Grand potential of free fermions on a three-dimensional net with coordination 4 and 6 at T = 1/4

The infinite net has sites A and B in each cell (r₁,r₂,r₃). The bonds are A–A(1,0,0), A–B, A–B(0,−1,0), A–B(0,0,−1), A–B(1,−1,−1) and their translates, where a bare letter means cell 0. Spinless fermions hop with the one-particle matrix h, whose elements are −1 on every bond, at zero chemical potential. With Boltzmann's constant 1, bound W = −T ln 2 − Ω, where Ω is the grand potential per site.

Bounds are rounded outwards (lower ones down, upper ones up), and the gaps between them come from the printed numbers. The factor by which the site weights grow is rounded up to a multiple of 1/2.

Over h's eigenvalues ε, Ω = ⟨ε⟩/2 − T⟨ln 2cosh(ε/2T)⟩. So W is the mean of g(x) = (1/4) ln cosh(2√x) over the spectrum of x = h². As a sum of T ln(1 + x/ν²) over Matsubara frequencies ν, g has derivatives of alternating sign. The absolute entries of h map the site weights (4, 3) to (20, 16), at most 11/2 times as much, so x ≤ 121/4.

Summing the squares in a row of hᵏ gives the diagonal of h²ᵏ.
At A, h²: 6×1² = 6; h⁴: 6² + 22×1² = 58; h⁶: 2×11² + 4×9² + 36×2² + 22×1² = 732; h⁸: 58² + 12×18² + 8×17² + 2×16² + 30×4² + 24×3² + 48×2² + 22×1² = 10986.
At B, h²: 4×1² = 4; h⁴: 4² + 20×1² = 36; h⁶: 4×9² + 2×4² + 12×2² + 44×1² = 448; h⁸: 36² + 8×17² + 12×14² + 32×4² + 48×2² + 44×1² = 6708.

For k = 0, 1, …, the moments mₖ = ⟨xᵏ⟩ begin 1, 5, 47, 590, 8847, 150030, 2781290, 55034012. The means of (121/4 − x)xᵏ begin 101/4, 417/4, 3327/4, 18001/2, 470367/4, 3514235/2.

A Gauss, Radau or Lobatto rule replaces the spectrum by a few weighted nodes with the same moments up to order K, fixing none, one or both ends of x's range as nodes. The others are the roots of a polynomial that is orthogonal under the weight which vanishes at those ends. The rule integrates a Hermite interpolant of g, whose remainder has one sign, so rules with a node at 0 give lower bounds and the others upper bounds.
K = 1: Lobatto gives (101/121) g(0) + (20/121) g(121/4), so W ≥ 0.425.
   Gauss gives g(5), so W ≤ 0.945.
K = 2: Radau gives (22/47) g(0) + (25/47) g(47/5), so W ≥ 0.723.
   Radau gives 0.9666 g(417/101) + 0.03336 g(121/4) ≈ 0.815 + 0.086, so W ≤ 0.901.
K = 3: Lobatto gives 0.40276 g(0) + 0.58669 g(1109/139) + 0.010550 g(121/4) ≈ 0 + 0.727 + 0.027, so W ≥ 0.754.
   Gauss, from the roots of 22x² − 355x + 741, gives 0.77371 g(2.4634) + 0.22629 g(13.673) ≈ 0.4735 + 0.3792, so W ≤ 0.853.
K = 4: Radau, from the roots of 741x² − 16505x + 67709, gives 0.2955 g(0) + 0.6012 g(5.422) + 0.1033 g(16.85) ≈ 0 + 0.5958 + 0.1941, so W ≥ 0.789.
   Radau, from the roots of 162138x² − 2248843x + 3943905, gives 0.7056 g(2.060) + 0.2906 g(11.81) + 0.003799 g(121/4) ≈ 0.385 + 0.449 + 0.010, so W ≤ 0.844.
K = 5: Lobatto, from the roots of 788781x² − 15272877x + 53753401, gives 0.25900 g(0) + 0.58804 g(4.624) + 0.15124 g(14.74) + 0.0017210 g(121/4) ≈ 0 + 0.530 + 0.264 + 0.004, so W ≥ 0.798.
   Gauss, from the roots of 20011x³ − 597165x² + 4272214x − 5100805, gives 0.58277 g(1.488) + 0.37217 g(8.729) + 0.045058 g(19.63) ≈ 0.256 + 0.485 + 0.092, so W ≤ 0.833.

Gaps are relative to the last row's midpoint, W ≈ 0.820, and some odd K are skipped.
K | W ≥ | W ≤ | gap/W
6 | 0.809 | 0.830 | 2.6%
7 | 0.812 | 0.826 | 1.7%
8 | 0.8155 | 0.8243 | 1.1%
10 | 0.8178 | 0.8218 | 0.49%
12 | 0.8188 | 0.8207 | 0.23%
14 | 0.81925 | 0.82012 | 0.11%
These rules and 14 exact moments took 0.2 s. The high-temperature series begins 5/2 − 47/3 + 1888/9 − 133688/35 ≈ −3623, with growing terms. At K = 8, knowing only x ≤ 121/2 gives W ≤ 0.8251, and having no ceiling W ≤ 0.8256, which multiply the gap by 1.1 and 1.1.

The derivatives of ½√x tanh(√x/2T) and of √x alternate too. At K = 14, the first gives the energy −0.9752 ≤ ⟨H − μN⟩ ≤ −0.9710 per site, hence for the entropy s = (⟨H − μN⟩ − Ω)/T, 0.069 ≤ s ≤ 0.090. The second gives −0.988 ≤ Ω ≤ −0.975 at T = 0.